A sum of squares for two coupled anharmonic coordinates

(a) A particle in two dimensions has H = −∇² + V with V = 2x⁴ + y⁴/2 − xy + 4y² (ħ²/2m = 1). E₀ is its lowest energy. Enclose E₀ between a sum of squares and a Gaussian.
(b) As in (a), with V = 2x⁴ + y⁴ − xy + 4y².
(c) As in (a), with V = 2x⁴ + 2y⁴ − xy + 4y².

Bounds are rounded outwards (lower ones down, upper ones up). Gaps and percentages come from the rounded numbers as printed.

(a) For any real vector field W, H = ΣAᵢ†Aᵢ + U with Aᵢ = ∂ᵢ + Wᵢ and U = V + div W − |W|². So E₀ ≥ min U.

W = (3x/2, 3y/2) has div W = 3 and |W|² = 9x²/4 + 9y²/4, so
  U = 2x⁴ + y⁴/2 − 9x²/4 − xy + 7y²/4 + 3
    = 2(x² − 3y²/16 − 5/8)² + (55/128)(y² + 2/55)² + 3x²y²/4 + (1/4)(x − 2y)² + y²/4 + 122/55
and E₀ ≥ 122/55 > 2.21.

W = (x, 2y) has div W = 3 and |W|² = x² + 4y², so
  U = 2x⁴ + y⁴/2 − x² − xy + 3
    = 2(x² − 3/8)² + (1/2)(y² − 1/2)² + (1/2)(x − y)² + 83/32
and E₀ ≥ 83/32 > 2.59.

W = (5x/4 − y/6, 2y − x/6) has div W = 13/4 and |W|² = 229x²/144 − 13xy/12 + 145y²/36, so
  U = 2x⁴ + y⁴/2 − 229x²/144 + xy/12 − y²/36 + 13/4
    = 2(x² − y²/8 − 229/576)² + (15/32)(y² − 29/120)² + (1/2)(xy + 1/12)² + 150493/51840
and E₀ ≥ 150493/51840 > 2.90.

Upper bound. Let ψ² be Gaussian with covariance C = [[α, κ], [κ, β]] and mean 0, so that its kinetic energy is tr C⁻¹/4. Here ⟨V⟩ = 6α² + 3β²/2 − κ + 4β. With α = 1/4, β = 1/4 and κ = 0, E₀ ≤ (1 + 1) + (3/8 + 3/32 + 1) = 111/32 < 3.47.

So 2.90 ≤ E₀ ≤ 3.47, a gap of 17% of the zero-point energy (3.41). Numerically (uncertified) E₀ ≈ 3.413. On the same scale the lower bounds 2.21, 2.59 and 2.90 miss it by 35%, 24% and 15%, and the upper by 1.7%.

(b) W = (3x/2, 3y/2) has div W = 3 and |W|² = 9x²/4 + 9y²/4, so
  U = 2x⁴ + y⁴ − 9x²/4 − xy + 7y²/4 + 3
    = 2(x² − y²/4 − 5/8)² + (7/8)(y² − 1/14)² + (xy − 1/8)² + (1/4)(x − 3y/2)² + 11y²/16 + 985/448
and E₀ ≥ 985/448 > 2.19.

W = (x, 2y) has div W = 3 and |W|² = x² + 4y², so
  U = 2x⁴ + y⁴ − x² − xy + 3
    = 2(x² − y²/4 − 1/4)² + (7/8)(y² − 1/7)² + (xy − 1/2)² + 73/28
and E₀ ≥ 73/28 > 2.60.

W = (13x/10 − 3y/20, 21y/10 − 3x/20) has div W = 17/5 and |W|² = 137x²/80 − 51xy/50 + 1773y²/400, so
  U = 2x⁴ + y⁴ − 137x²/80 + xy/50 − 173y²/400 + 17/5
    = 2(x² − y²/20 − 137/320)² + (199/200)(y² − 829/3184)² + (1/5)(xy + 1/20)² + 73766/24875
and E₀ ≥ 73766/24875 > 2.96.

Upper bound. Here ⟨V⟩ = 6α² + 3β² − κ + 4β. With α = 3/10, β = 1/5 and κ = 2/125, E₀ ≤ (3125/3734 + 9375/7468) + (27/50 + 3/25 − 2/125 + 4/5) < 3.54.

So 2.96 ≤ E₀ ≤ 3.54, a gap of 17% of the zero-point energy (3.49). Numerically (uncertified) E₀ ≈ 3.487. On the same scale the lower bounds 2.19, 2.60 and 2.96 miss it by 37%, 25% and 15%, and the upper by 1.5%.

(c) W = (3x/2, 3y/2) has div W = 3 and |W|² = 9x²/4 + 9y²/4, so
  U = 2x⁴ + 2y⁴ − 9x²/4 − xy + 7y²/4 + 3
    = 2(x² − y²/2 − 9/16)² + (3/2)(y² − 1/8)² + 2(xy − 1/4)² + y² + 71/32
and E₀ ≥ 71/32 > 2.21.

W = (x, 2y) has div W = 3 and |W|² = x² + 4y², so
  U = 2x⁴ + 2y⁴ − x² − xy + 3
    = 2(x² − y²/8 − 3/8)² + (63/32)(y² − 11/63)² + x²y²/2 + (1/2)(x − y)² + 335/126
and E₀ ≥ 335/126 > 2.65.

W = (7x/6 − y/6, 13y/6 − x/6) has div W = 10/3 and |W|² = 25x²/18 − 10xy/9 + 85y²/18, so
  U = 2x⁴ + 2y⁴ − 25x²/18 + xy/9 − 13y²/18 + 10/3
    = 2(x² − y²/8 − 25/72)² + (63/32)(y² − 43/189)² + (1/2)(xy + 1/9)² + 188/63
and E₀ ≥ 188/63 > 2.98.

Upper bound. Here ⟨V⟩ = 6α² + 6β² − κ + 4β. With α = 3/10, β = 1/5 and κ = 2/125, E₀ ≤ (3125/3734 + 9375/7468) + (27/50 + 6/25 − 2/125 + 4/5) < 3.66.

So 2.98 ≤ E₀ ≤ 3.66, a gap of 19% of the zero-point energy (3.61). Numerically (uncertified) E₀ ≈ 3.613. On the same scale the lower bounds 2.21, 2.65 and 2.98 miss it by 39%, 27% and 18%, and the upper by 1.3%.